Choosing N-representability conditions beyond P, Q and G: one O–H σ bond and two lone pairs of trifluoroacetic acid with its C2–O1–H angle at 180°

Trifluoroacetic acid (C₂HF₃O₂, SMILES OC(=O)C(F)(F)F, with its heavy atoms numbered from the left), with its C2–O1–H angle set to 180°. Bond lengths in Å: O1–H 0.97. We keep 6 electrons in 7 localized RHF/6-31G orbitals, and freeze the other 50. Filled in the mean field: 1 = σ(O1–H), 2 = pz(O1), 3 = p(O1). Empty: 4 = σ*(O1–H), 5 = outer p(O1), 6 = outer pz(O1), 7 = outer s(O1). Outer orbitals lie beyond the valence shells.

H = Σ h_pq E_pq + ½ Σ (pq|rs)(E_pq E_rs − δ_qr E_ps), where E_pq = a_p†a_q + b_p†b_q, and a and b annihilate up and down electrons. Our bounds are for this finite model, defined by these rounded integrals, with h_pq = h_qp, (pq|rs) = (qp|rs) = (rs|pq) and all others zero. Repulsion integrals under 15 were replaced by their mean field. All energies are in millihartree.
h11 = −4564, h22 = −3819, h33 = −3910, h44 = −2779, h55 = −2252, h66 = −2261, h77 = −1653, h13 = −12, h14 = −661, h17 = 440, h26 = 777, h35 = 810, h45 = −2, h47 = 422, h57 = −1
(11|11) = 832, (11|22) = 660, (11|33) = 686, (11|44) = 683, (11|55) = 593, (11|66) = 590, (11|77) = 579, (22|22) = 709, (22|33) = 661, (22|44) = 510, (22|55) = 571, (22|66) = 619, (22|77) = 516, (33|33) = 758, (33|44) = 529, (33|55) = 642, (33|66) = 586, (33|77) = 532, (44|44) = 692, (44|55) = 481, (44|66) = 478, (44|77) = 502, (55|55) = 585, (55|66) = 528, (55|77) = 484, (66|66) = 580, (66|77) = 481, (77|77) = 475
(12|12) = 98, (13|13) = 105, (14|14) = 147, (15|15) = 31, (16|16) = 31, (17|17) = 67, (23|23) = 35, (24|24) = 22, (25|25) = 16, (26|26) = 137, (27|27) = 31, (34|34) = 24, (35|35) = 149, (36|36) = 16, (37|37) = 33, (45|45) = 22, (46|46) = 22, (47|47) = 71, (56|56) = 27, (57|57) = 66, (67|67) = 64
(11|14) = 135, (11|17) = −108, (11|26) = −152, (11|35) = −160, (11|47) = −138, (22|14) = 146, (22|17) = −80, (22|26) = −170, (22|35) = −162, (22|47) = −116, (33|14) = 155, (33|17) = −86, (33|26) = −164, (33|35) = −192, (33|47) = −123, (44|17) = −84, (44|26) = −99, (44|35) = −104, (44|47) = −57, (55|14) = 115, (55|17) = −68, (55|26) = −129, (55|35) = −145, (55|47) = −101, (66|14) = 116, (66|17) = −68, (66|26) = −137, (66|35) = −136, (66|47) = −101, (77|14) = 79, (77|17) = −51, (77|26) = −82, (77|35) = −86, (77|47) = −73
(12|16) = −25, (12|24) = 36, (12|46) = −38, (12|67) = 70, (13|15) = −25, (13|34) = 39, (13|45) = −39, (13|57) = 73, (14|17) = −64, (14|26) = −85, (14|35) = −89, (14|47) = −86, (15|34) = −21, (15|37) = 27, (16|24) = −20, (16|27) = 26, (17|26) = 73, (17|35) = 76, (17|47) = 45, (23|56) = 26, (24|46) = −16, (24|67) = 21, (25|36) = 16, (26|35) = 111, (26|47) = 59, (34|45) = −16, (34|57) = 23, (35|47) = 62, (45|57) = −29, (46|67) = −29

How cheaply can we bound the energy E of the lowest singlet to within 0.3? The variational 2-RDM (two-electron reduced density matrix) lower bound, or bootstrap, is a semidefinite program. Its unknowns are the one- and two-body moments (expectation values), and it minimizes ⟨H⟩ under conditions that the true state meets. The moments that it finds, the minimizer, need not be those of any state. They can be taken real, and averaged over spin rotations and the changes of orbitals' signs that leave H unchanged. We start with the sum rules ⟨N⟩ = 6, ⟨E_pq N⟩ = 6⟨E_pq⟩ and ⟨S²⟩ = 0, and with ⟨O†O⟩ ≥ 0 for every O that removes two electrons (the P condition), adds two (Q) or moves one (G). At each step we try further conditions, going on to larger ones, up to a limit, if none gains much. We shortlist them by their results, and from that list keep the cheapest that meets the target, or else the cheapest that gains at least half as much as the best.

For orbital 1, say, α1 = a1†a1, β1 = b1†b1, α1′ = 1 − α1, n1 = E11, m1 = 2 − n1, S1 is its spin, and z1, s1 and d1 project on zero, single and double occupation. A configuration lists the number of electrons in each orbital. The upper bound comes from a trial state, here the lowest singlet eigenvector, at −14796.259. Its main configurations, with their weights rounded down, are 2220000 98.1%, 2110110 0.38%, 0222000 0.27%, 2200200 0.24%, 1211100 0.22%, 2020020 0.21%. Numbers are computed in floating point unless they are called proved. Proved bounds are rounded outwards. Unproved energies and gains can be off by 1 in their last digit, as we round them so that they add up. Working uses the printed numbers, an expectation value given without working uses the unrounded moments, and a 0 may be a small number rounded.

Step 1. P, Q and G give −14798.981, which leaves a gap of 2.722. We show a few of the moments, rounded, in units of 10⁻⁵. We mostly pick ones that differ a lot from the trial state's, or that a test below depends on.
moment | meaning | trial state | minimizer
m1n4 | holes in σ(O1–H) times electrons in σ*(O1–H) | 1644 | 2076
m1n7 | holes in σ(O1–H) times electrons in outer s(O1) | 328 | 417
m2n6 | holes in pz(O1) times electrons in outer pz(O1) | 1554 | 1735
m3n6 | holes in p(O1) times electrons in outer pz(O1) | 428 | 589
S2·S3 | spin correlation of pz(O1) and p(O1) | −84 | −168
S5·S6 | spin correlation of outer p(O1) and outer pz(O1) | −84 | −25
E41² | a pair from σ(O1–H) to σ*(O1–H) | −10487 | −12620
Against the trial state, the minimizer changes the terms of H that move no electrons by +3.88. Among the others, it saves most on moving a pair from σ(O1–H) to σ*(O1–H) (−3.14), then two electrons from σ(O1–H) and pz(O1) to outer pz(O1) and outer s(O1) (−1.58), then two electrons from σ(O1–H) and p(O1) to outer p(O1) and outer s(O1) (−1.53).
With K = n4 + n5 + n6 + n7 electrons excited, ⟨K(K − 1)⟩/⟨K⟩ would be 1 for double excitations alone. It is 1.04 in the trial state and 1.33 in the minimizer, whose excitations come in larger bunches.

To find the numbered tests, we scan thousands of simple inequalities at the minimizer, and pick a few that it breaks, favouring short ones with a large estimated gain. For contrast, we sometimes add one that it meets.

(1) X = n4 + n7 − m1, the electrons in σ(O1–H), σ*(O1–H) and outer s(O1) less 2, takes integer values, so X² ≥ X.
⟨X⟩ = ⟨n4 + n7 − m1⟩ = 1283 + 351 − 1396 = 238
⟨X²⟩ = ⟨m1 + n4 + n7 + 2 z1 + 2 d4 + 2 d7 − 2 m1n4 − 2 m1n7 + 2 n4n7⟩ = 1396 + 1283 + 351 + 2(460) + 2(417) + 2(62) − 2(2076) − 2(417) + 2(105) = 132
⟨½X(X − 1)⟩ = ½(132) − ½(238) = −53, which is impossible. The trial state gives 80. Mixing in 53/133 ≈ 40% of the trial state would repair it, so alone it can close at most that much of the gap.

(2) X = α2′ + α3′ − α6 takes integer values, so X(X − 1) ≥ 0.
⟨½X(X − 1)⟩ = ⟨α6 + α2′α3′ − α2′α6 − α3′α6⟩ = 593 + 80 − 577 − 138 = −42, which is impossible. The trial state gives 21.7. So alone it can close at most 42/63.7 ≈ 66% of the gap.

Erdahl's T2 condition is ⟨O†O + OO†⟩ ≥ 0 for any sum O of products of a creator followed by two annihilators. The three-body terms cancel.
(3) This tests the amplitude for moving two electrons from σ(O1–H) and outer pz(O1) to pz(O1) and outer s(O1) with the T2 operators u = a2†a1a4, v = a6†a4a7 and w = b6†a4b7, writing (u,v) for ⟨u†v + vu†⟩.
(u,u) = ⟨α1α2′α4 + α1′α2α4′⟩ = ⟨α1′ − α1′α2′ − α1′α4 + α2′α4⟩ = 698 − 110 − 599 + 57 = 46
(v,v) = ⟨α4α6′α7 + α4′α6α7′⟩ = ⟨α6 − α4α6 + α4α7 − α6α7⟩ = 593 − 27 + 26 − 24 = 568
(w,w) = ⟨α4β6′β7 + α4′β6β7′⟩ = ⟨β6 − α4β6 + α4β7 − β6β7⟩ = 593 − 104 + 27 − 24 = 492
(u,v) = ⟨−a2†a7†a6a1⟩ = 240
(u,w) = ⟨−a2†b7†b6a1⟩ = 97
(v,w) = ⟨a6†b7†b6a7⟩ = 53
For O = 5u − 2v − w, (O,O) = 25(46) + 4(568) + 492 − 20(240) − 10(97) + 4(53) = −1644, which is impossible. The trial state gives 1934.

T1 is like T2, but for products of three annihilators. T2′ extends T2 by letting each of its two squares add its own single annihilators, on any of the same orbitals, to O. Braces limit O to some orbitals. Three sets in braces give the orbitals for each of O's three factors. Doublet or quartet limits O to that spin. We can ask that a few orbitals have a positive reduced density matrix, with only the electron numbers and spins that the other orbitals can complete. Its higher moments are new unknowns, shared with any other condition on those orbitals.
A condition's cost is its number of Lagrange multipliers: one for an equation or inequality, and r(r + 1)/2 for each spin block with r rows, which makes 3724 for P, Q and G. Its least eigenvalue is that of its matrix at the current minimizer, in the moments' units, with a row for each distinct product of operators. Its gain is the rise in the bound when we add it and solve again. A density matrix has a row for each allowed state. Higher moments are chosen to make the least eigenvalue as large as possible, even where kept conditions share them.
To search for good orbitals for a type of condition, we estimate the gains of many choices, solve with up to three of the most promising, and list the best. Other candidates may just take the orbitals of a numbered test. In all we solve with 16 conditions, and list 10.
condition | cost | least eigenvalue | gain
(1) alone | 1 | – | 0.030
(2) alone | 1 | – | 0.072
(3) with any coefficients | 6 | −57 | 0.139
(1) for every choice of orbitals | 35 | – | 0.030
quartet T2 on {1,4,7} | 45 | −19 | 0.080
T2 on {2,6}†{4}{1,7} | 46 | −82 | 0.173
T2′ on {4,7} | 81 | −12 | 0.016
density matrix of {2,3,6} | 105 | −2.6 | 0.076
T1 on {4}{1,2,7}{4,6,7} | 120 | −63 | 0.305
density matrices of {1,4,7}, {4,5,7} and {4,6,7} | 315 | −5.7 | 0.518
We keep T1 on {4}{1,2,7}{4,6,7}, and the gap falls to 2.417.

Step 2.
moment | meaning | trial state | minimizer
m1n4 | holes in σ(O1–H) times electrons in σ*(O1–H) | 1644 | 2018
S2·S5 | spin correlation of pz(O1) and outer p(O1) | 64 | 20
S5·S6 | spin correlation of outer p(O1) and outer pz(O1) | −84 | −30
E41² | a pair from σ(O1–H) to σ*(O1–H) | −10487 | −12211
E63E25 | electrons from p(O1) to outer pz(O1) and from outer p(O1) to pz(O1) | −40 | −197
⟨K(K − 1)⟩/⟨K⟩ is 1.39, against 1.04 in the trial state.

(4) This tests the amplitude for moving two electrons from σ(O1–H) and outer p(O1) to p(O1) and outer s(O1) with the T1 operators u = a1a4a5 and v = a3a4a7.
(u,u) = ⟨α1α4α5 + α1′α4′α5′⟩ = ⟨α1′ − α1′α4 − α1′α5 + α4α5⟩ = 693 − 583 − 85 + 27 = 52
(v,v) = ⟨α3α4α7 + α3′α4′α7′⟩ = ⟨α3′ − α3′α4 − α3′α7 + α4α7⟩ = 697 − 78 − 55 + 27 = 591
(u,v) = ⟨a3†a7†a5a1⟩ = −251
For O = 2u + v, (O,O) = 4(52) + 591 + 4(−251) = −205, which is impossible. The trial state gives 143.

(5) This tests the amplitude for moving two electrons from pz(O1) and outer p(O1) to p(O1) and outer pz(O1) with the T2 operators u = b5†a2a6, v = b2†a2a3 and w = b6†a2a5.
(u,u) = ⟨α2β5′α6 + α2′β5α6′⟩ = ⟨α6 + α2′β5 − α2′α6 − β5α6⟩ = 596 + 144 − 590 − 153 = −3, which is already impossible
(v,v) = ⟨α2β2′α3 + α2′β2α3′⟩ = ⟨β2′ − α2′β2′ + α2′α3′ − β2′α3′⟩ = 640 − 329 + 129 − 193 = 247
(w,w) = ⟨α2α5β6′ + α2′α5′β6⟩ = ⟨α5 − α2′α5 + α2′β6 − α5β6⟩ = 649 − 131 + 308 − 153 = 673
(u,v) = ⟨−a6†b2†b5a3⟩ = 89
(u,w) = ⟨−a6†b6†b5a5⟩ = −80
(v,w) = ⟨−a3†b6†b2a5⟩ = −400
For O = 3u − 2v − w, (O,O) = 9(−3) + 4(247) + 673 − 12(89) − 6(−80) + 4(−400) = −554, which is impossible. The trial state gives 548. So alone it can close at most 554/1102 ≈ 50% of the gap.

Three-positivity is ⟨O†O⟩ ≥ 0 for every O with terms of degree one and three, with the three-body moments as new unknowns.
We solve with 24 conditions, and list 12.
condition | cost | least eigenvalue | gain
(5) alone | 1 | – | 0.031
(4) with any coefficients | 3 | −46 | 0.111
T1 on {4}{1,3}{5,7} | 46 | −46 | 0.118
T2′ on {4,7} | 81 | −7.3 | 0.003
T1 on {2,3}{5,6}{2,3,6} | 115 | −38 | 0.060
T2 on {2,5,6}†{2}{3,5,6} | 216 | −43 | 0.035
quartet T2 on {1,3,4,7} | 300 | −32 | 0.102
density matrices of {1,4,7}, {4,5,7} and {4,6,7} | 315 | −4.7 | 0.330
T2 on {2,5,6}†{2,3}{3,5,6} | 681 | −57 | 0.058
T1 on {1,3,4,5,7} | 875 | −52 | 0.367
density matrix of {1,4,6,7} | 902 | −1.5 | 0.446
three-positivity on {1,4,7} | 1094 | −24 | 0.262
We keep the density matrices of {1,4,7}, {4,5,7} and {4,6,7}, and the gap falls to 2.087.

Step 3.
moment | meaning | trial state | minimizer
m2n6 | holes in pz(O1) times electrons in outer pz(O1) | 1554 | 1757
S2·S4 | spin correlation of pz(O1) and σ*(O1–H) | 47 | 99
S5·S6 | spin correlation of outer p(O1) and outer pz(O1) | −84 | −36
E41² | a pair from σ(O1–H) to σ*(O1–H) | −10487 | −11669
E63E25 | electrons from p(O1) to outer pz(O1) and from outer p(O1) to pz(O1) | −40 | −175
⟨K(K − 1)⟩/⟨K⟩ is 1.36, against 1.04 in the trial state.

(6) This tests the amplitude for moving two electrons from p(O1) and outer p(O1) to pz(O1) and outer pz(O1) with the T2 operators u = b5†a2a6, v = b5†a3a5, w = b1†a1a3 and x = b2†a2a3.
(u,u) = ⟨α2β5′α6 + α2′β5α6′⟩ = ⟨α6 + α2′β5 − α2′α6 − β5α6⟩ = 590 + 142 − 582 − 160 = −10, which is already impossible
(v,v) = ⟨α3α5β5′ + α3′α5′β5⟩ = ⟨α5 − α3′α5 + α3′β5 − α5β5⟩ = 643 − 614 + 299 − 267 = 61
(w,w) = ⟨α1β1′α3 + α1′β1α3′⟩ = ⟨β1′ − α1′β1′ + α1′α3′ − β1′α3′⟩ = 689 − 429 + 93 − 185 = 168
(x,x) = ⟨α2β2′α3 + α2′β2α3′⟩ = ⟨β2′ − α2′β2′ + α2′α3′ − β2′α3′⟩ = 632 − 318 + 114 − 186 = 242
(u,v) = ⟨a2†a6†a5a3⟩ = 15
(u,w) = 0
(u,x) = ⟨−a6†b2†b5a3⟩ = 73
(v,w) = ⟨a1†b5†b1a5⟩ = −72
(v,x) = ⟨a2†b5†b2a5⟩ = −17
(w,x) = ⟨−a1†b2†b1a2⟩ = −74
For O = 7u − 3v − 2w − 2x, (O,O) = 49(−10) + 9(61) + 4(168) + 4(242) − 42(15) − 28(0) − 28(73) + 12(−72) + 12(−17) + 8(−74) = −2635, which is impossible. The trial state gives 1669. So alone it can close at most 2635/4304 ≈ 61% of the gap.

(7) X = α2′ + β2′ + α3′ − α6 − β6 takes integer values, so X(X − 1) ≥ 0.
⟨½X(X − 1)⟩ = ⟨α6 + β6 + α2′β2′ + α2′α3′ + β2′α3′ − α2′α6 − β2′α6 − α2′β6 − β2′β6 − α3′α6 − α3′β6 + α6β6⟩ = 590 + 590 + 318 + 114 + 186 − 582 − 296 − 296 − 582 − 154 − 180 + 258 = −34, which is impossible. The trial state gives 44. So alone it can close at most 34/78 ≈ 44% of the gap.

We solve with 21 conditions, and list 12.
condition | cost | least eigenvalue | gain
(6) alone | 1 | – | 0.044
(7) alone | 1 | – | 0.005
(6) with any coefficients | 10 | −41 | 0.052
T2′ on {1,2} | 81 | 124 | 0.000
quartet T2 on {2,3,5,6} | 300 | −42 | 0.068
density matrices of {2,4,6}, {2,4,7} and {2,5,6} | 315 | −2.3 | 0.040
T2′ on {2,5,6} | 606 | −16 | 0.007
density matrix of {1,4,6,7} | 902 | −0.54 | 0.117
T1 on {1,3}{2,3,4}{4,5,6,7} | 1074 | −48 | 0.267
density matrices of {1,2,6,7} and {2,3,5,6} | 1804 | −1.8 | 0.520
T2′ on {2,3,5,6}†{2,3}{2,3,5,6} | 1806 | −67 | 0.124
T1 on {1,2,3,5,6,7} | 2695 | −80 | 0.307
We keep T1 on {1,3}{2,3,4}{4,5,6,7}, and the gap falls to 1.820.

Step 4.
moment | meaning | trial state | minimizer
m1m3 | holes in σ(O1–H) times holes in p(O1) | 345 | 528
m2n6 | holes in pz(O1) times electrons in outer pz(O1) | 1554 | 1685
S2·S3 | spin correlation of pz(O1) and p(O1) | −84 | −128
E21² | a pair from σ(O1–H) to pz(O1) | 215 | 260
E41² | a pair from σ(O1–H) to σ*(O1–H) | −10487 | −11259
Against the trial state, the minimizer changes the terms of H that move no electrons by +2.94. Among the others, it saves most on moving a pair from σ(O1–H) to σ*(O1–H) (−1.13), then two electrons from pz(O1) and p(O1) to outer p(O1) and outer pz(O1) (−1.13), then two electrons from σ(O1–H) and pz(O1) to outer pz(O1) and outer s(O1) (−1.10).
⟨K(K − 1)⟩/⟨K⟩ is 1.28, against 1.04 in the trial state.

(8) This tests the amplitude for moving a pair from σ(O1–H) to pz(O1) with the T1 operators u = a2b2a6 and v = a1b1a6.
(u,u) = ⟨α2β2α6 + α2′β2′α6′⟩ = ⟨α6 + α2′β2′ − α2′α6 − β2′α6⟩ = 588 + 256 − 570 − 272 = 2
(v,v) = ⟨α1β1α6 + α1′β1′α6′⟩ = ⟨α6 + α1′β1′ − α1′α6 − β1′α6⟩ = 588 + 405 − 87 − 143 = 763
(u,v) = ⟨a2†b2†b1a1⟩ = 130
For O = 6u − v, (O,O) = 36(2) + 763 − 12(130) = −725, which is impossible. The trial state gives 641.

(9) The spin of pz(O1) can couple to outer s(O1) only while that holds one electron, and S2·S7 is −¾ in a singlet and ¼ in a triplet. So S2·S7 ≤ ¼ s7.
⟨¼ s7 − S2·S7⟩ = ¼(223) − 42 = 13.75, so it holds. The trial state gives 35.

We solve with 17 conditions, and list 9.
condition | cost | least eigenvalue | gain
(8) with any coefficients | 3 | −20 | 0.009
T2′ on {1,2,6} | 606 | −6.5 | 0.010
quartet T2 on {1,2,4,6,7} | 1275 | −35 | 0.118
density matrices of {1,2,6,7} and {2,3,5,6} | 1804 | −1.1 | 0.355
density matrices of {1,2,6,7} and {1,3,5,7} | 1804 | −1.1 | 0.561
T1 on {1,2,3}{2,4,5,6}{4,5,6,7} | 2496 | −51 | 0.287
quartet T2 on {1,2,4,5,6,7} | 4095 | −44 | 0.202
T2′ on {1,3,4,5}†{1,3,4,7}{1,3,4,5,7} | 6491 | −47 | 0.334
all of T1 | 6958 | −66 | 0.773
We keep the density matrices of {1,2,6,7} and {1,3,5,7}, and the gap falls to 1.259.

Step 5. The unit is now 10⁻⁴.
moment | meaning | trial state | minimizer
n4 | electrons in σ*(O1–H) | 110 | 119
m1n4 | holes in σ(O1–H) times electrons in σ*(O1–H) | 164 | 189
S2·S3 | spin correlation of pz(O1) and p(O1) | −8 | −13
E41² | a pair from σ(O1–H) to σ*(O1–H) | −1049 | −1139
E52E63 | electrons from pz(O1) to outer p(O1) and from p(O1) to outer pz(O1) | 366 | 423
⟨K(K − 1)⟩/⟨K⟩ is 1.19, against 1.04 in the trial state.

We solve with 9 conditions, and list 6.
condition | cost | least eigenvalue | gain
T2′ on {2,3,5,6} | 2928 | −2.2 | 0.042
three-positivity on {1,2,4,6} | 5732 | −1.2 | 0.066
all of T1 | 6958 | −5.0 | 0.351
T2′ on {1,3,4,5,7} | 10455 | −4.5 | 0.199
quartet T2 | 10878 | −3.6 | 0.303
T2 on {1,2,3,4,5,6,7}†{1,2,6}{2,3,4,6} | 11886 | −4.4 | 0.171
We keep all of T1, and the gap falls to 0.908.

In one more step we solve with 3 conditions, but the one that we would keep narrows the gap by only 5%. We stop without it.

These five additions cost 10271, and fall short of the target. Leaving out each addition in turn would lose 0.000, 0.123, 0.000, 0.139 and 0.351. For comparison, P, Q and G would leave 1.210 with all of T1 at a cost of 6958, or 0.080 with all of T2′ at a cost of 74781.

For the conditions that we kept, the Lagrange multipliers write H as a constant plus terms with nonnegative expectation values (a sum-of-squares certificate, too long to print). Rounding them and the trial state, checking in exact arithmetic and rounding the result outwards proves −14797.168 ≤ E ≤ −14796.259.
Evaluating the certificate in the trial state shows where the remaining gap is, rounded so as to add up: 0.021 in P, 0.018 in Q, 0.419 in G, 0.047 in the density matrices of {1,4,7}, {4,5,7} and {4,6,7}, 0.081 in the density matrices of {1,2,6,7} and {1,3,5,7} and 0.322 in all of T1. The other conditions have under 0.001 each.